A renormalized lower bound for a spin-½ chain with XX, YY and Z terms

Each site n ∈ ℤ has a spin ½, with Pauli matrices Xₙ, Yₙ, Zₙ, and

H = Σₙ [XₙXₙ₊₁ + YₙYₙ₊₁ + 1.5 Zₙ].

Bound the ground-state energy per site, e, by consistent marginals that a matrix-product tensor compresses.

Bounds are rounded outwards (lower ones down, upper ones up). Gaps come from the printed numbers.

Turning every second spin by π about z makes the summand −XₙXₙ₊₁ − YₙYₙ₊₁ + 1.5 Zₙ, and all below is in that frame. Take the matrix-product state with A(↑) = [[−4, −3], [3, 1]] and A(↓) = [[8, −2], [2, 6]]. On the entries 11, 12, 22 of a symmetric M, its transfer map M → ΣAMAᵀ is [[80, −8, 13], [4, 31, −15], [13, 30, 37]], with leading eigenvalue 83.62. Contracting with the left and right fixed points [[0.783, 0.002], [0.002, 0.217]] and [[0.783, −0.002], [−0.002, 0.217]] (shown rounded) gives ⟨XₙXₙ₊₁⟩ = 0.4887, ⟨YₙYₙ₊₁⟩ = 0.3507 and ⟨Zₙ⟩ = −0.5355, so e ≤ −1.6426. Bond dimension χ = 48 gives e ≤ −1.6520. The best product state found has −1.5625, which puts the correlation energy at about 0.0895. Gaps to −1.6520, in brackets below, are fractions of that.

Minimizing the energy over density matrices of a window whose left and right marginals agree gives e ≥ −2.00001 on 2 sites (389%), −1.834 on 3 (203%), −1.75001 on 4 (110%), −1.70001 on 5 (54%), −1.678 on 6 (29%), −1.675 on 7 (26%) and −1.674 on 8 (25%), the last in 13 s.

Beyond six sites, keep only ω = (1⊗W⊗1)ρ(1⊗W⊗1)ᵀ, of side 4χ², where W sends the inner spins to the product of their matrices: ↑↑ → [[7, 9], [−9, −8]], ↑↓ → [[−38, −10], [26, 0]], ↓↑ → [[−38, −26], [10, 0]], ↓↓ → [[60, −28], [28, 32]], and so on. If R and L multiply in one more spin's matrix on the right and on the left, the next length's ω′ ⪰ 0 has tr_right ω′ = (1⊗R)ω(1⊗R)ᵀ and tr_left ω′ = (L⊗1)ω(L⊗1)ᵀ. The state is also averaged over the rotation by π about z, which the six-site ρ must respect. The true state meets all these conditions whatever the tensor, so each entry below is a lower bound on e. A column ends when it stalls, closes the gap or reaches a preset length.

sites | side of ρ | the tensor above | a χ = 3 tensor with energy −1.6490 | a χ = 4 tensor with energy −1.6508
8 | 256 | −1.674 (25%), 0.1 s | −1.674 (25%), 0.4 s | −1.674 (25%), 2 s
12 | 4096 | −1.663 (12%), 0.2 s | −1.6609 (9.9%), 1 s | −1.6609 (9.9%), 10 s
16 | 65536 | −1.6603 (9.3%), 0.3 s | −1.6570 (5.6%), 2 s | −1.6569 (5.5%), 19 s
24 | 2²⁴ | −1.6595 (8.4%), 0.4 s | −1.6549 (3.2%), 4 s | −1.6543 (2.6%), 39 s
32 | 2³² | −1.6594 (8.3%), 0.7 s | −1.6545 (2.8%), 5 s | not run

Compression leaves a gap of 0.0023 at best in this table, 9.6 times smaller than the 0.0220 of eight full sites. A random χ = 2 tensor gives −1.673 (23%) on 12 sites. Altogether −1.6543 ≤ e ≤ −1.6520. The lower bound comes from the table's entry for 24 sites and χ = 4, and the upper from the state with χ = 48, by separate certificates that are not printed.

uncertified mean, in the turned frame | optimum on 24 sites, χ = 4 | a trial state of large χ
XₙXₙ₊₁ | 0.4245 | 0.4222
YₙYₙ₊₁ | 0.4244 | 0.4200
Zₙ | −0.5370 | −0.5399